Ground-state phase diagram of the Ising model on the stacked honeycomb lattice

The infinite stacked honeycomb lattice consists of the integer points (x, y, z) with x − y not divisible by 3, with metric R² = x² + xy + y² + 2z². Each site has a spin σ = ±1, and H = Σ J σᵢσⱼ, counting each pair once, with couplings labelled by symmetry class.

class | R² | example | pairs per site
1 | 1 | (1,0,0) to (0,1,0) | 3/2
2 | 2 | (1,0,0) to (1,0,1) | 1
3 | 3 | (0,1,0) to (1,0,1), Δz = ±1 | 3
5 | 5 | (0,1,0) to (2,0,1) | 6

Bound the ground-state energy per site, E₀, for all real J₁, J₂, J₃ and J₅.

With spatial averages C = ⟨σᵢσⱼ⟩, the energy per site is E = (3/2)J₁C₁ + J₂C₂ + 3J₃C₃ + 6J₅C₅. An inequality that holds in every state of a small cluster can be averaged over all the cluster's symmetry images. That makes it a linear constraint on these moments in any configuration, periodic or not. Below, a, b, c, … are the values on a cluster's sites, in order, and brackets give the classes of their pairs.

On the right triangle a (1,0,0), b (0,1,0), c (1,0,1) [ab in class 1; ac in 2; bc in 3], ⟨(b+c−a)²⟩ = 3 − 2C₁ − 2C₂ + 2C₃ ≥ 1, as the sum is odd, so L₁ = 1 − C₁ − C₂ + C₃ ≥ 0.
On the triangle a (1,0,0), b (0,1,0), c (2,0,1) [ab in 1; ac in 3; bc in 5], (b+c−a)² ≥ 1 gives L₂ = 1 − C₁ − C₃ + C₅ ≥ 0.
On the sites of L₂, (a−b+c)² ≥ 1 gives L₃ = 1 − C₁ + C₃ − C₅ ≥ 0.
On the sites of L₁, (a−b+c)² ≥ 1 gives L₄ = 1 − C₁ + C₂ − C₃ ≥ 0.
On the sites of L₁, (a+b−c)² ≥ 1 gives L₅ = 1 + C₁ − C₂ − C₃ ≥ 0.
On the sites of L₂, (a+b−c)² ≥ 1 gives L₆ = 1 + C₁ − C₃ − C₅ ≥ 0.
On the sites of L₂, (a+b+c)² ≥ 1 gives L₇ = 1 + C₁ + C₃ + C₅ ≥ 0.
On the sites of L₁, (a+b+c)² ≥ 1 gives L₈ = 1 + C₁ + C₂ + C₃ ≥ 0.
On the tetrahedron a (1,0,1), b (1,0,0), c (0,2,1), d (−1,1,0) [ab in 2; bc, cd, da in 5], one of a = b, b ≠ c, c ≠ d, d ≠ a must fail. Their failure rates obey (1 − C₂)/2 + 3(1 + C₅)/2 ≥ 1, or L₉ = 2 − C₂ + 3C₅ ≥ 0.
On the tetrahedron a (1,0,0), b (0,2,1), c (−1,1,0), d (1,0,1) [da in 2; ab, bc, cd in 5], one of a = b, b = c, c = d, d ≠ a must fail. Their failure rates obey 3(1 − C₅)/2 + (1 + C₂)/2 ≥ 1, or L₁₀ = 2 + C₂ − 3C₅ ≥ 0.

These enclose a polytope with 8 vertices. As E is linear, its least value at a vertex bounds E₀ from below.

vertex | k with Lₖ = 0 | C₁ | C₂ | C₃ | C₅ | E
I | 1, 2, 3, 4, 5, 6, 10 | 1 | 1 | 1 | 1 | (3J₁ + 2J₂ + 6J₃ + 12J₅)/2
II | 1, 3, 5, 6, 7, 8, 10 | −1 | 1 | −1 | 1 | (2J₂ + 12J₅ − 3J₁ − 6J₃)/2
III | 1, 2, 3, 4, 7, 8, 9 | 1 | −1 | −1 | −1 | (3J₁ − 2J₂ − 6J₃ − 12J₅)/2
IV | 1, 2, 5, 9 | 1/3 | 1 | 1/3 | −1/3 | (J₁ + 2J₂ + 2J₃ − 4J₅)/2
V | 3, 4, 8, 10 | 1/3 | −1 | −1/3 | 1/3 | (J₁ − 2J₂ − 2J₃ + 4J₅)/2
VI | 1, 5, 7, 9 | −1/3 | 1 | −1/3 | −1/3 | (2J₂ − J₁ − 2J₃ − 4J₅)/2
VII | 4, 6, 8, 10 | −1/3 | −1 | 1/3 | 1/3 | (2J₃ + 4J₅ − J₁ − 2J₂)/2
VIII | 2, 4, 5, 6, 7, 8, 9 | −1 | −1 | 1 | −1 | (6J₃ − 3J₁ − 2J₂ − 12J₅)/2

Periodic structures realize these:
I: σ = +1 everywhere.
II: σ = −1 only where x − y ≡ 1 mod 3 (2-site cell).
III: σ = −1 only where z ≡ 0 mod 2 (4-site cell).
IV: σ = −1 only where x − y ≡ 1, 2 mod 6 (4-site cell).
V: σ = −1 only where x − y + 3z ≡ 1, 2 mod 6 (4-site cell).
VI: σ = −1 only where x + y ≡ 0 mod 2 (4-site cell).
VII: σ = −1 only where x + y + z ≡ 0 mod 2 (4-site cell).
VIII: σ = −1 only where 2x − 2y + 3z ≡ 1, 2 mod 6 (4-site cell).

As all 8 are realized, the bound is always exact. A realized vertex is a ground state wherever no adjacent vertex (in brackets) is lower, for example:
VI: 8J₅ ≥ J₁ + 2J₃ (II), J₁ ≥ J₂ + J₃ + 2J₅ (III), J₁ + 2J₃ ≥ 0 (IV), 4J₃ ≥ J₁ + 2J₂ + 4J₅ (VIII).
VII: J₁ + J₂ + J₃ + 2J₅ ≥ 0 (I), 2J₂ + 4J₅ ≥ J₁ + 4J₃ (II), J₁ ≥ 2J₃ (V), 2J₃ ≥ J₁ + 8J₅ (VIII).
VIII: 3J₁ + 2J₂ + 12J₅ ≥ 0 (I), J₂ + 6J₅ ≥ 3J₃ (II), J₁ ≥ 2J₃ (III), J₁ + J₂ + 2J₅ ≥ J₃ (IV), J₁ + 2J₂ + 4J₅ ≥ 4J₃ (VI), J₁ + 8J₅ ≥ 2J₃ (VII).

The last table starts from the box in which each moment has its own range, and admits the Lₖ by cluster size. It counts the region's vertices and those that a structure realizes. The searches whose results were kept took 0.6 s.

inequalities | vertices | realized | relative volume
none | 16 | 4 | 6.75
up to 3 sites | 6 | 4 | 1.13
up to 4 sites | 8 | 8 | 1.00